A sum of squares for three coupled anharmonic coordinates

(a) A particle in three dimensions has H = −∇² + V with V = 9z⁴ + x²/2 − xy/4 − xz/4 + 4y² (ħ²/2m = 1). E₀ is its lowest energy. Enclose E₀ between a sum of squares and a Gaussian.
(b) As in (a), with V = 9z⁴ + x²/2 − xy/2 − xz/4 + 4y².
(c) As in (a), with V = 9z⁴ + x²/2 − xy − xz/4 + 4y².

Bounds are rounded outwards (lower ones down, upper ones up). Gaps and percentages come from the rounded numbers as printed.

(a) For any real vector field W, H = ΣAᵢ†Aᵢ + U with Aᵢ = ∂ᵢ + Wᵢ and U = V + div W − |W|². So E₀ ≥ min U.

W = (2x/3, 2y/3, 2z/3) has div W = 2 and |W|² = 4x²/9 + 4y²/9 + 4z²/9, so
  U = 9z⁴ + x²/18 − xy/4 − xz/4 + 32y²/9 − 4z²/9 + 2
    = 9(z² − 13/162)² + (1/18)(x − 9y/4 − 9z/4)² + (943/288)(y − 81z/943)² + 655z²/943 + 5663/2916
and E₀ ≥ 5663/2916 > 1.94.

W = (5x/8, 15y/8, 2z) has div W = 9/2 and |W|² = 25x²/64 + 225y²/64 + 4z², so
  U = 9z⁴ + 7x²/64 − xy/4 − xz/4 + 31y²/64 − 4z² + 9/2
    = 9(z² − 1/4)² + (7/64)(x − 8y/7 − 8z/7)² + (153/448)(y − 64z/153)² + 91z²/306 + 63/16
and E₀ ≥ 63/16 > 3.93.

Upper bound. Let ψ² be Gaussian with covariance C = [[α, κ, λ], [κ, β, ν], [λ, ν, δ]] and mean 0, so that its kinetic energy is tr C⁻¹/4. Here ⟨V⟩ = 27δ² + α/2 − κ/4 − λ/4 + 4β. With α = 2/3, β = 1/4, δ = 1/6, κ = 1/60, λ = 1/150 and ν = 0, E₀ ≤ (5625/14969 + 14994/14969 + 44925/29938) + (3/4 + 1/3 − 1/240 − 1/600 + 1) < 4.96.

So 3.93 ≤ E₀ ≤ 4.96, a gap of 21% of the zero-point energy (4.91). Numerically (uncertified) E₀ ≈ 4.910. On the same scale the lower bounds 1.94 and 3.93 miss it by 60% and 20%, and the upper by 1.0%.

(b) W = (2x/3, 2y/3, 2z/3) has div W = 2 and |W|² = 4x²/9 + 4y²/9 + 4z²/9, so
  U = 9z⁴ + x²/18 − xy/2 − xz/4 + 32y²/9 − 4z²/9 + 2
    = 9(z² − 11/81)² + (1/18)(x − 9y/2 − 9z/4)² + (175/72)(y − 81z/350)² + 278z²/175 + 1337/729
and E₀ ≥ 1337/729 > 1.83.

W = (3x/5, 9y/5, 2z) has div W = 22/5 and |W|² = 9x²/25 + 81y²/25 + 4z², so
  U = 9z⁴ + 7x²/50 − xy/2 − xz/4 + 19y²/25 − 4z² + 22/5
    = 9(z² − 1/4)² + (7/50)(x − 25y/14 − 25z/28)² + (439/1400)(y − 625z/878)² + 403z²/1756 + 307/80
and E₀ ≥ 307/80 > 3.83.

Upper bound. Here ⟨V⟩ = 27δ² + α/2 − κ/2 − λ/4 + 4β. With α = 2/3, β = 1/4, δ = 1/6, κ = 1/30, λ = 1/150 and ν = 0, E₀ ≤ (5625/14894 + 7497/7447 + 11175/7447) + (3/4 + 1/3 − 1/60 − 1/600 + 1) < 4.95.

So 3.83 ≤ E₀ ≤ 4.95, a gap of 23% of the zero-point energy (4.90). Numerically (uncertified) E₀ ≈ 4.903. On the same scale the lower bounds 1.83 and 3.83 miss it by 63% and 22%, and the upper by 0.96%.

(c) W = (3x/5, 3y/5, 3z/5) has div W = 9/5 and |W|² = 9x²/25 + 9y²/25 + 9z²/25, so
  U = 9z⁴ + 7x²/50 − xy − xz/4 + 91y²/25 − 9z²/25 + 9/5
    = 9(z² − 17/225)² + (7/50)(x − 25y/7 − 25z/28)² + (649/350)(y − 625z/2596)² + 8109z²/10384 + 9836/5625
and E₀ ≥ 9836/5625 > 1.74.

W = (x/2, 5y/3, 2z) has div W = 25/6 and |W|² = x²/4 + 25y²/9 + 4z², so
  U = 9z⁴ + x²/4 − xy − xz/4 + 11y²/9 − 4z² + 25/6
    = 9(z² − 1/4)² + (1/4)(x − 2y − z/2)² + (2/9)(y − 9z/8)² + 5z²/32 + 173/48
and E₀ ≥ 173/48 > 3.60.

Upper bound. Here ⟨V⟩ = 27δ² + α/2 − κ − λ/4 + 4β. With α = 5/6, β = 1/4, δ = 1/6, κ = 1/12, λ = 1/150 and ν = 0, E₀ ≤ (5625/18119 + 18744/18119 + 54375/36238) + (3/4 + 5/12 − 1/12 − 1/600 + 1) < 4.93.

So 3.60 ≤ E₀ ≤ 4.93, a gap of 27% of the zero-point energy (4.88). Numerically (uncertified) E₀ ≈ 4.878. On the same scale the lower bounds 1.74 and 3.60 miss it by 64% and 26%, and the upper by 1.1%.